Quantum Max Cut on a graph with 6 vertices and 12 edges

On 6 qubits, hᵢⱼ = (1 − SWAPᵢⱼ)/2 projects on a singlet. Bound the top eigenvalue λ of Σ hᵢⱼ over the 12 edges 1–2, 1–3, 1–6, 2–3, 2–4, 2–6, 3–4, 3–5, 3–6, 4–5, 4–6, 5–6.

Bounds are rounded outwards (lower ones down, upper ones up). Percentages come from the printed bounds, and the share of λ that the matching achieves is rounded down.

Any state's score bounds λ from below. A maximum cut, {1,4,6} | {2,3,5}, misses 1–6, 2–3, 3–5, 4–6, and scores 8/2 as a product state. Singlets on the matching 1–6, 2–4, 3–5 leave 1/4 on the other edges, and score 3 + 9/4 = 5.25.

From above, a star of d edges has Σh ≤ (d+1)/2, so the positive parts of 2⟨h⟩ − 1 form a fractional matching. Its dual, yᵢ + yⱼ ≥ 1 with y = 1/2 on every vertex, gives λ ≤ (12 + 3)/2 = 7.5.

Squares of Hermitian operators are nonnegative, and expand by h² = h and {hᵢⱼ, hᵢₖ} = (hᵢⱼ + hᵢₖ − hⱼₖ)/2. Images are under the 4 symmetries generated by (3 6) and (1 5)(2 4).
  (7 − 4(h₁₂ + h₁₃ + h₁₆))² = 49 − 24(h₁₂ + h₁₃ + h₁₆) − 8(h₂₃ + h₂₆ + h₃₆), weight 3, 2 images
  (2 − (h₁₂ + h₂₃ + h₂₄ + h₂₆))² = 4 − 1.5(h₁₂ + h₂₃ + h₂₄ + h₂₆) − 0.5(h₁₃ + h₁₄ + h₁₆ + h₃₄ + h₃₆ + h₄₆), weight 16, 2 images
  (2 − (h₁₃ + h₂₃ + h₃₄ + h₃₅ + h₃₆))² = 4 − (h₁₃ + h₂₃ + h₃₄ + h₃₅ + h₃₆) − 0.5(h₁₂ + h₁₄ + h₁₅ + h₁₆ + h₂₄ + h₂₅ + h₂₆ + h₄₅ + h₄₆ + h₅₆), weight 32, 2 images
  (3 − 2(h₂₃ + h₂₄ + h₃₄))² = 9 − 6(h₂₃ + h₂₄ + h₃₄), weight 4, 2 images
The weighted sum is ≥ 0, with constant 2×3×49 + 2×16×4 + 2×32×4 + 2×4×9 = 750. Dropping non-edges, each coefficient of −h should reach 128:
  1–2, 4–5: 3×24 + 16×1.5 + 2×32×0.5 = 128
  1–3, 1–6, 3–5, 5–6: 3×24 + 16×0.5 + 32×1 + 32×0.5 = 128
  2–3, 2–6, 3–4, 4–6: 3×8 + 16×1.5 + 16×0.5 + 32×1 + 32×0.5 + 4×6 = 128
  2–4: 2×16×1.5 + 2×32×0.5 + 2×4×6 = 128
  3–6: 2×3×8 + 2×16×0.5 + 2×32×1 = 128
So λ ≤ 750/128 < 5.8594.

Diagonalization certifies 5.70710 ≤ λ ≤ 5.70711. Measured from the lower end, the stars are 31% off and these squares 2.7%. At level k of a hierarchy, a semidefinite program finds the best sum of squares of degree-k polynomials in Paulis or swaps:
  Pauli level 1 (7 moments): λ ≤ 6.7297, 18% off
  swap level 1 (24 moments): λ ≤ 5.70711, <0.001% off
  Pauli level 2 (24 moments): λ ≤ 5.70711, <0.001% off
  swap level 2 (31 moments, 0.1 s): λ ≤ 5.70711, <0.001% off

Total spin 3 scores 0. For each lower total spin S, the top eigenvalue, and its bound from swap level 1 with ⟨hS²⟩ = S(S+1)⟨h⟩ imposed:
  S = 2, irrep [5,1], dimension 6 − 1 = 5: 3; bound 3.001
  S = 1, irrep [4,2], dimension 15 − 6 = 9: 5; bound 5.001
  S = 0, irrep [3,3], dimension 20 − 15 = 5: x/2 ≈ 5.707, where x² − 20x + 98 = 0; bound 5.708
Only S = 0 has a bound reaching λ.

By the printed squares alone, the matching achieves 5.25/5.8594 ≥ 89.5% of λ.